4 to 36 fermions held together by anharmonic springs

N identical fermions move in the three-dimensional continuum at zero total momentum, with H = Σpᵢ²/2m + Σv(rᵢⱼ) over all pairs and v(r) = r² + 0.1 r⁴. Units are ħ = m = 1. They have two spin states. Bound the bottom E of the spectrum when these hold 2 + 2, 3 + 3, 10 + 9 or 18 + 18 particles.

Bounds are rounded outwards (lower ones down, upper ones up), with each boson energy in the summary rounded up. Gaps come from the printed numbers.

Pairs. At zero total momentum H is the sum over pairs of ap² + v with a = 2/N (Hall–Post), so an even pair is above that operator's lowest even level, and an odd pair above its lowest odd one. Even pairs outnumber odd ones by at most Σ(column − row) over the Young diagram whose columns are the spin populations.
Stars. H is also half the sum, over each choice of a central particle, of the others moving independently around it in ap² + v with a = 1/(N − 1) (Lévy-Leblond). They must fill its levels by Pauli's rule. Let Fₙ be the sum of the lowest n states; labels such as 1p count the levels within a partial wave. A spin state with n particles then contributes [(N − n)Fₙ + nFₙ₋₁]/2.
Upper bounds come from determinants of oscillator orbitals, the lowest being exp(−r²/2s), filled in the order x, y, z, xx, xy, xz, yy, …. With Q quanta, their internal kinetic energy is (Q + (3/2)(N − 1))/2s, and their potential energy is a sum of Talmi integrals Iₖ, the means of v in the densities r²ᵏ exp(−r²/2s). As v is convex in r², any tangent α + λr² lies below it, and that solvable problem bounds E from the same side (envelope theory).

N = 2 + 2. At a = 1/2 the even and odd levels are at least 2.282 and 3.895. The diagram gives 0, so at least 3 of the 6 pairs are odd, and E ≥ 3 × 2.282 + 3 × 3.895 ≥ 18.53. At a = 1/3 the lowest states are at or above 1.841 (1s) and 3.133 (1p ×3), so E ≥ 2 F₂ + 2 F₁ = 2 × 4.974 + 2 × 1.841 ≥ 13.63. The determinant has Q = 2 and ⟨H⟩ = 3.25/s + (11/4)I₀ + (5/2)I₁ + (3/4)I₂. At s = 0.298, I₀, I₁, … ≈ 1.027, 1.801, 2.645, so ⟨H⟩ ≈ 10.91 + 9.31 and E ≤ 20.22. The tangent at r = 1.16 has α ≈ −0.1811 and λ ≈ 1.269, so E ≥ 6α + 6.5√(8λ) ≥ 19.62.

N = 3 + 3. At a = 1/3 the even and odd levels are at least 1.841 and 3.133. The diagram gives −3, so at least 9 of the 15 pairs are odd, and E ≥ 6 × 1.841 + 9 × 3.133 ≥ 39.24. At a = 1/5 the lowest states are at or above 1.409 (1s) and 2.388 (1p ×3), so E ≥ 3 F₃ + 3 F₂ = 3 × 6.185 + 3 × 3.797 ≥ 29.94. The determinant has Q = 4 and ⟨H⟩ = 5.75/s + 5I₀ + 8I₁ + 2I₂. At s = 0.249, I₀, I₁, … ≈ 0.84000, 1.4620, 2.1336, so ⟨H⟩ ≈ 23.092 + 20.163 and E ≤ 43.26. The tangent at r = 1.09 has α ≈ −0.1412 and λ ≈ 1.238, so E ≥ 15α + 11.5√(12λ) ≥ 42.20.

N = 10 + 9. At a = 2/19 the even and odd levels are at least 1.009 and 1.705. The diagram gives −72, so on average at least 121.5 of the 171 pairs are odd, and E ≥ 49.5 × 1.009 + 121.5 × 1.705 ≥ 257.1. At a = 1/18 the lowest states are at or above 0.726 (1s), 1.223 (1p ×3), 1.729 (1d ×5) and 1.743 (2s), so E ≥ 4.5 F₁₀ + 10 F₉ + 4.5 F₈ = 4.5 × 14.783 + 10 × 13.040 + 4.5 × 11.311 ≥ 247.8. The determinant has Q = 28 and ⟨H⟩ = 27.5/s + (111/4)I₀ + (1553/16)I₁ − (297/16)I₂ + (847/16)I₃ + (189/16)I₄. At s = 0.144, I₀, I₁, … ≈ 0.463104, 0.792576, 1.13864, 1.50129, 1.88052, so ⟨H⟩ ≈ 190.972 + 170.333 and E ≤ 361.4. The tangent at r = 0.956 has α ≈ −0.08353 and λ ≈ 1.183, so E ≥ 171α + 55√(38λ) ≥ 354.4.

N = 18 + 18. At a = 1/18 the even and odd levels are at least 0.726 and 1.223. The diagram gives −288, so at least 459 of the 630 pairs are odd, and E ≥ 171 × 0.726 + 459 × 1.223 ≥ 685.5. At a = 1/35 the lowest states are at or above 0.517 (1s), 0.868 (1p ×3), 1.225 (1d ×5), 1.232 (2s), 1.586 (1f ×7) and 1.598 (2p ×3), so E ≥ 18 F₁₈ + 18 F₁₇ = 18 × 23.178 + 18 × 21.580 ≥ 805.6. The determinant has Q = 78 and ⟨H⟩ = 65.25/s + ⟨V⟩. At s = 0.106, ⟨H⟩ ≈ 615.57 + 557.25 and E ≤ 1172.9. The tangent at r = 0.903 has α ≈ −0.066489 and λ ≈ 1.1631, so E ≥ 630α + 130.5√(72λ) ≥ 1152.3.

Summary. The first bound puts every pair in the even level. The gap is between the best lower bound and the upper one, relative to the trial state's kinetic energy.
N | no Pauli rule | parity | stars | envelope | upper bound | gap
2 + 2 | 13.69 | 18.53 | 13.63 | 19.62 | 20.22 | 5.5% (envelope)
3 + 3 | 27.61 | 39.24 | 29.94 | 42.20 | 43.26 | 4.6% (envelope)
10 + 9 | 172.5 | 257.1 | 247.8 | 354.4 | 361.4 | 3.7% (envelope)
18 + 18 | 457.3 | 685.5 | 805.6 | 1152.3 | 1172.9 | 3.3% (envelope)
Subtracting the energy of a Gaussian state of as many bosons proves that antisymmetry costs at least 19.62 − 13.71 = 5.91 for N = 4, 42.20 − 27.65 = 14.55 for N = 6, 354.4 − 172.8 = 181.6 for N = 19 and 1152.3 − 458.0 = 694.3 for N = 36.